A quantum dot of 20 unit cubes in three layers

Layer 1:
A B ·
C D E
F G ·

Layer 2:
H I ·
J K L
M N O

Layer 3:
· · ·
P Q R
S T ·

Layers are stacked along z, with x to the right and y up the page. Bound the lowest eigenvalue λ of the continuum −∇² in the union of A to T, with ψ = 0 on its surface. How is the kinetic energy shared between the directions?

Bounds, including the ranges in percent, are rounded outwards (lower ones down, upper ones up). Gaps and those ranges come from the printed bounds.

Enlarging the dot lowers λ, so the enclosing 3×3×3 box gives λ ≥ π²(1/9 + 1/9 + 1/9) ≥ 3.289. The ball of the same volume 20, with a radius just under 1.6839, lies lower too (Faber–Krahn), so λ ≥ π²/1.6839² ≥ 3.480. Along a wall-to-wall chord of length ℓ, the kinetic energy is at least π²/ℓ² per unit probability. Summed over the axis-parallel chords through a point, 1/ℓ² is 1/9 + 1/9 + 1/9 = 1/3 in C, D, J, K, M and N; 1/9 + 1/9 + 1/4 = 17/36 in F, G, L, P and Q; 1/9 + 1/4 + 1/4 = 11/18 in A, B, H, I, S and T; 1/9 + 1/9 + 1 = 11/9 in E and R; 1/9 + 1/4 + 1 = 49/36 in O. So λ ≥ π²/3 ≥ 3.289.

A plane section, which costs at least its own lowest level (certified separately), can replace two of the chords. Each cube then pays for its section and for the chord normal to it.

normal | sections and their lower bounds | a cheapest cube | λ ≥
x | ACFHJMPS, BDGIKNQT 2.72; ELOR 8.10 | C: 2.72 + π²/9 | 3.81
y | CDEJKLPQR 2.19; FGMNOST 3.26; ABHI 4.93 | C: 2.19 + π²/9 | 3.28
z | HIJKLMNO 2.72; ABCDEFG 3.26; PQRST 4.69 | J: 2.72 + π²/9 | 3.81

The inscribed 2×3×2 box ABCDFGHIJKMN gives λ ≤ 11π²/18 ≤ 6.032. A better trial state mixes the normalized ground states of four boxes, each extended by zero: u₁ on ABCDFGHIJKMN (2×3×2, level 6.032), u₂ on CDFGJKMNPQST (2×2×3, level 6.032), u₃ on CDEJKLPQR (3×1×3, level 12.07) and u₄ on JKLMNO (3×2×1, level 13.44). Where they overlap, (∫uᵢuⱼ, ∫∇uᵢ·∇uⱼ) is (0.656, 3.06) for u₁u₂; (0.470, 1.55) for u₁u₃; (0.394, 1.84) for u₁u₄; (0.486, 2.27) for u₂u₃; (0.580, 2.71) for u₂u₄; (0.429, 2.01) for u₃u₄. These are rounded to the safe side, and ψ = 10u₁ + 9u₂ + 2u₃ + u₄ has ∫ψ² ≥ 360.412 and ∫|∇ψ|² ≤ 1941.652, so λ ≤ 5.388.

Hersch's method gives each shared face its own number p, and adds p∫ψ² over that face to the energy on one side and −p∫ψ² on the other, which changes nothing in total. Each cube then separates into intervals with these Robin coefficients at their ends (∞ at walls), and λ is at least the lowest cube's level. The table gives each interval's two coefficients and its ground state, with rounded constants and coordinates measured within the cube, and adds up the exact levels, each rounded down.

cube | x ends: ground state | y | z | level ≥
A | (∞, −0.3): sin(1.35x) | (−0.7, ∞): sin(0.921(1−y)) | (∞, −0.3): sin(1.35z) | 1.82 + 0.84 + 1.82 = 4.48
B | (0.3, ∞): sin(1.74(1−x)) | (−1, ∞): (1−y) | (∞, −0.4): sin(1.26z) | 3.03 + 1.59 = 4.62
C | (∞, −0.2): sin(1.43x) | (0.4, 0.7): cos(0.995y − 0.38) | (∞, −0.5): sin(1.17z) | 2.05 + 0.99 + 1.35 = 4.39
D | (0.2, 2.3): sin(1.24(1−x) + 0.49) | (0.8, 1): cos(1.25y − 0.57) | (∞, −0.5): sin(1.17z) | 1.53 + 1.55 + 1.35 = 4.43
E | (−2.3, ∞): sinh(2.25(1−x)) | (∞, ∞): sin(πy) | (∞, −1.1): sinh(0.553z) | −5.06 + 9.86 − 0.31 = 4.49
F | (∞, −0.5): sin(1.17x) | (∞, −0.4): sin(1.26y) | (∞, −0.4): sin(1.26z) | 1.35 + 1.59 + 1.59 = 4.53
G | (0.5, ∞): sin(1.84(1−x)) | (∞, −0.8): sin(0.759y) | (∞, −0.8): sin(0.759z) | 3.37 + 0.57 + 0.57 = 4.51
H | (∞, −0.3): sin(1.35x) | (−1.1, ∞): sinh(0.553(1−y)) | (0.3, ∞): sin(1.74(1−z)) | 1.82 − 0.31 + 3.03 = 4.54
I | (0.3, ∞): sin(1.74(1−x)) | (−1.5, ∞): sinh(1.29(1−y)) | (0.4, ∞): sin(1.79(1−z)) | 3.03 − 1.66 + 3.20 = 4.57
J | (∞, −0.3): sin(1.35x) | (0.3, 1.1): cos(1.07y − 0.27) | (0.5, 1.2): cos(1.19z − 0.40) | 1.82 + 1.14 + 1.41 = 4.37
K | (0.3, 1.7): cos(1.20x − 0.24) | (0.5, 1.5): cos(1.25y − 0.38) | (0.5, 1.2): cos(1.19z − 0.40) | 1.44 + 1.57 + 1.41 = 4.42
L | (−1.7, ∞): sinh(1.55(1−x)) | (1.5, ∞): sin(2.17(1−y)) | (1.1, 1.6): cos(1.47z − 0.64) | −2.42 + 4.72 + 2.16 = 4.46
M | (∞, −0.3): sin(1.35x) | (∞, −0.3): sin(1.35y) | (0.4, 0.5): cos(0.914z − 0.41) | 1.82 + 1.82 + 0.83 = 4.47
N | (0.3, 2): sin(1.25(1−x) + 0.56) | (∞, −0.5): sin(1.17y) | (0.8, 0.9): cos(1.22z − 0.58) | 1.55 + 1.35 + 1.48 = 4.38
O | (−2, ∞): sinh(1.92(1−x)) | (∞, −1.5): sinh(1.29y) | (∞, ∞): sin(πz) | −3.67 − 1.66 + 9.86 = 4.53
P | (∞, −0.3): sin(1.35x) | (0.4, ∞): sin(1.79(1−y)) | (−1.2, ∞): sinh(0.790(1−z)) | 1.82 + 3.20 − 0.63 = 4.39
Q | (0.3, 1.9): sin(1.23(1−x) + 0.58) | (0.6, ∞): sin(1.88(1−y)) | (−1.2, ∞): sinh(0.790(1−z)) | 1.52 + 3.53 − 0.63 = 4.42
R | (−1.9, ∞): sinh(1.80(1−x)) | (∞, ∞): sin(πy) | (−1.6, ∞): sinh(1.43(1−z)) | −3.24 + 9.86 − 2.04 = 4.58
S | (∞, −0.4): sin(1.26x) | (∞, −0.4): sin(1.26y) | (−0.5, ∞): sin(1.17(1−z)) | 1.59 + 1.59 + 1.35 = 4.53
T | (0.4, ∞): sin(1.79(1−x)) | (∞, −0.6): sin(1.05y) | (−0.9, ∞): sin(0.542(1−z)) | 3.20 + 1.10 + 0.29 = 4.59

Hence λ ≥ 4.37, set by J, which beats the planes' 3.81. Subdividing tightens this. Each row below uses the optimal p on its grid for the lower bound, and Rayleigh–Ritz with piecewise triquadratic functions for the upper one. Graded parts grow as 1:3:5 from both ends.

parts per side | numbers p | functions | lower | upper | gap/upper | time
1 | 35 | 77 | 4.45 | 4.81 | 7.5% | 9 ms
2 equal | 380 | 915 | 4.54 | 4.75 | 4.4% | 40 ms
4 equal | 3440 | 8711 | 4.62 | 4.73 | 2.3% | 0.9 s
4 graded | 3440 | 8711 | 4.652 | 4.721 | 1.5% | 1.3 s
6 graded | 12060 | 31067 | 4.681 | 4.717 | 0.76% | 13 s

Let T be the ground state's kinetic energy along one axis. Multiplying that term by t is the same as dividing lengths along the axis by √t, and the new level is at most 4.717 + (t − 1)T.

axis | t | lower | upper | hence
x | 0.64 | 4.014 | 4.065 | T ≤ 1.96
x | 1.44 | 5.377 | 5.467 | T ≥ 1.50
y | 0.64 | 4.058 | 4.123 | T ≤ 1.84
y | 1.44 | 5.297 | 5.368 | T ≥ 1.31
z | 0.64 | 4.127 | 4.191 | T ≤ 1.64
z | 1.44 | 5.246 | 5.319 | T ≥ 1.20

With 4.681 ≤ λ ≤ 4.717, T is 31% to 42% of λ along x (the best trial state has 37.2%), 27% to 40% of λ along y (the best trial state has 32.9%) and 25% to 36% of λ along z (the best trial state has 29.9%).